Band minimum with Rashba spin–orbit coupling, in a hexagonal lattice with plane group p6mm

A spin-½ particle in the infinite plane has H = p² + 1.5 p₁σy − 1.5 p₂σx + V, where p₁ and p₂ are the components of −i∇ along ∇x and across it (on the side of ∇y), and

V = −1.5 C₁ − 0.6 C₂
C₁ = cos x + cos y + cos(x − y)
C₂ = cos(4x − 3y) + cos(4x − y) + cos(3x − 4y) + cos(3x + y) + cos(x − 4y) + cos(x + 3y)

The coordinates are the phases bᵢ·r of the cell's reciprocal basis, so ∇² = ∂x² + ∂x∂y + ∂y², with energies in units of ħ²b₁²/2m. Reciprocal vectors G = (h, j) have integer entries, and |G|² = h² + hj + j². Bound its least energy E₁ over all Bloch vectors.

Bounds are rounded outwards (lower ones down, upper ones up), and squared distances are rounded up. Percentages come from the printed numbers.

Term by term, V ≥ v = −(1.5×3 + 0.6×6) = −8.1. First bound E₀, the least energy of p² + V, whose eigenfunction is positive and so fully symmetric.

function | t = p² | mean square
f₁ = 1 | 0 | 1
f₂ = cos x + cos y + cos(x − y) | 1 | 3/2
f₃ = cos(2x − y) + cos(x − 2y) + cos(x + y) | 3 | 3/2
f₄ = cos 2x + cos 2y + cos(2x − 2y) | 4 | 3/2
f₅ = cos(3x − 2y) + cos(3x − y) + cos(2x − 3y) + cos(2x + y) + cos(x − 3y) + cos(x + 2y) | 7 | 3
f₆ = cos 3x + cos 3y + cos(3x − 3y) | 9 | 3/2
f₇ = cos(4x − 2y) + cos(2x − 4y) + cos(2x + 2y) | 12 | 3/2
f₈ = cos(4x − 3y) + cos(4x − y) + cos(3x − 4y) + cos(3x + y) + cos(x − 4y) + cos(x + 3y) | 13 | 3
f₉ = cos 4x + cos 4y + cos(4x − 4y) | 16 | 3/2
f₁₀ = cos(5x − 3y) + cos(5x − 2y) + cos(3x − 5y) + cos(3x + 2y) + cos(2x − 5y) + cos(2x + 3y) | 19 | 3
f₁₁ = cos(5x − 4y) + cos(5x − y) + cos(4x − 5y) + cos(4x + y) + cos(x − 5y) + cos(x + 4y) | 21 | 3

C₁f₁ = f₂
C₂f₁ = f₈
Vf₁ = −1.5 f₂ − 0.6 f₈
C₁f₂ = (3/2) f₁ + f₂ + f₃ + (1/2) f₄
C₂f₂ = (1/2) f₅ + f₆ + f₇ + f₉ + (1/2) f₁₀ + (1/2) f₁₁
Vf₂ = −2.25 f₁ − 1.5 f₂ − 1.5 f₃ − 0.75 f₄ − 0.3 f₅ − 0.6 f₆ − 0.6 f₇ − 0.6 f₉ − 0.3 f₁₀ − 0.3 f₁₁

Orthogonal to f₁ and f₂, p² + V ≥ t + v ≥ 3 − 8.1 = −5.1. So E = −5.661 is a lower bound if the Schur complement of p² + V − E on f₁ and f₂ is nonnegative. Each other function lowers that by at most the product of its couplings over t + v − E, which leaves [[a, b], [b, c]], with
a = 5.661 − 1.08/10.561 ≥ 5.5587
c = 7.7415 − 3.375/0.561 − 0.84375/1.561 − 0.27/4.561 − 0.54/6.561 − 0.54/9.561 − 0.54/13.561 − 0.27/16.561 − 0.27/18.561 ≥ 0.9162
b = −2.25
As a > 0 and ac ≥ b², E₀ ≥ −5.661. From above, f₁ + u f₂ has energy (−4.5 u − 0.75 u²)/(1 + 1.5 u²), and u = 0.94 gives E₀ ≤ −2.104. More functions give −2.8752 ≤ E₀ ≤ −2.8751.

Without V the least energy is min [p² − 1.5 |p|] = −0.5625, so E₁ ≥ −8.663. Multiplying the minimizing spinor plane wave by that eigenfunction gives E₁ ≤ E₀ − 0.5625 ≤ −3.437. Completing squares, H = (p₁ + 0.75σy)² + (p₂ − 0.75σx)² − 1.125 + V. A gauge field, even a matrix one, can't bring the kinetic energy below that of the spinor's modulus, so this diamagnetic inequality gives E₁ ≥ E₀ − 1.125 ≥ −4.001. Or give a share s of p² to the spin terms and the rest to V, and add the two parts' least energies. These rows include the best of s = 0.1, 0.2, …, 0.9:

s | spin part ≥ | lattice part ≥ | E₁ ≥
0.3 | −1.875 | −3.410 | −5.285
0.5 | −1.125 | −3.927 | −5.052
0.7 | −0.804 | −4.685 | −5.489

V's symmetries, with the spin turned to match, and time reversal leave 1/12 of the zone, a triangle with corners Γ = (0, 0), M = (1/2, 0) and K = (1/3, 1/3). Keep 374 spinor waves, and use H ≥ p² − 1.5 |p| − 8.1 on the rest, with |p| ≥ |G| − max |k|, in a Schur complement at energy 0.4, to get a lower matrix. Cut the domain into cells, and let μ be the lower matrix's least eigenvalue at k, which is at most the lowest band there. For any point c, μ − |k − c|² is concave in k, so its least value at the corners bounds the whole cell. With rounded entries, eight triangles give E₁ ≥ −3.864:

corners | μ there | c | squared distance to c | least difference
Γ, (1/4, 0), (1/12, 1/12) | −3.847, −3.847, −3.847 | (0.12, 0) | 0.015, 0.017, 0.006 | −3.864
(1/12, 1/12), (1/4, 0), (1/6, 1/6) | −3.847, −3.847, −3.847 | (0.17, 0.08) | 0.008, 0.007, 0.008 | −3.855
(1/6, 1/6), (1/3, 1/12), (1/4, 1/4) | −3.847, −3.847, −3.847 | (0.25, 0.17) | 0.008, 0.008, 0.007 | −3.855
(1/4, 0), (1/3, 1/12), (1/6, 1/6) | −3.847, −3.847, −3.847 | (0.25, 0.08) | 0.007, 0.008, 0.008 | −3.855
(1/4, 0), M, (1/3, 1/12) | −3.847, −3.847, −3.847 | (0.38, 0) | 0.017, 0.015, 0.006 | −3.864
(1/4, 1/4), (1/3, 1/12), K | −3.847, −3.847, −3.847 | (0.33, 0.21) | 0.005, 0.016, 0.016 | −3.863
(1/3, 1/12), (5/12, 1/6), K | −3.847, −3.847, −3.847 | (0.33, 0.21) | 0.016, 0.006, 0.016 | −3.863
(1/3, 1/12), M, (5/12, 1/6) | −3.847, −3.847, −3.847 | (0.42, 0.08) | 0.008, 0.007, 0.008 | −3.855

Ritz's value at Γ gives E₁ ≤ −3.84585. The slack is the distance to the best upper bound, as a share of E₀ − E₁ ≈ 0.971. Now bisect the worst cell repeatedly, each half keeping its parent's bound if that is better. Here the corner values and distances aren't rounded.

method | E₁ ≥ | slack | time
diamagnetic | −4.001 | 16% | –
sharing, s = 0.5 | −5.052 | 124% | –
one triangle | −3.930 | 8.7% | 0.2 s
eight triangles | −3.862 | 1.7% | 1.8 s
30 triangles | −3.8514 | 0.57% | 7.1 s
120 triangles | −3.8475 | 0.17% | 30 s
500 triangles | −3.84648 | 0.065% | 130 s

So −3.84648 ≤ E₁ ≤ −3.84585. The spin terms gain between 1.72 and 1.73 times what they do without V. At other couplings:

spin–orbit terms times | E₀ − E₁ | without V | a near-best k
0.5 | [0.267, 0.269] | 0.141 | (0.50, 0)
1 | [0.970, 0.972] | 0.563 | (0, 0)
1.5 | [1.984, 1.987] | 1.266 | (0, 0)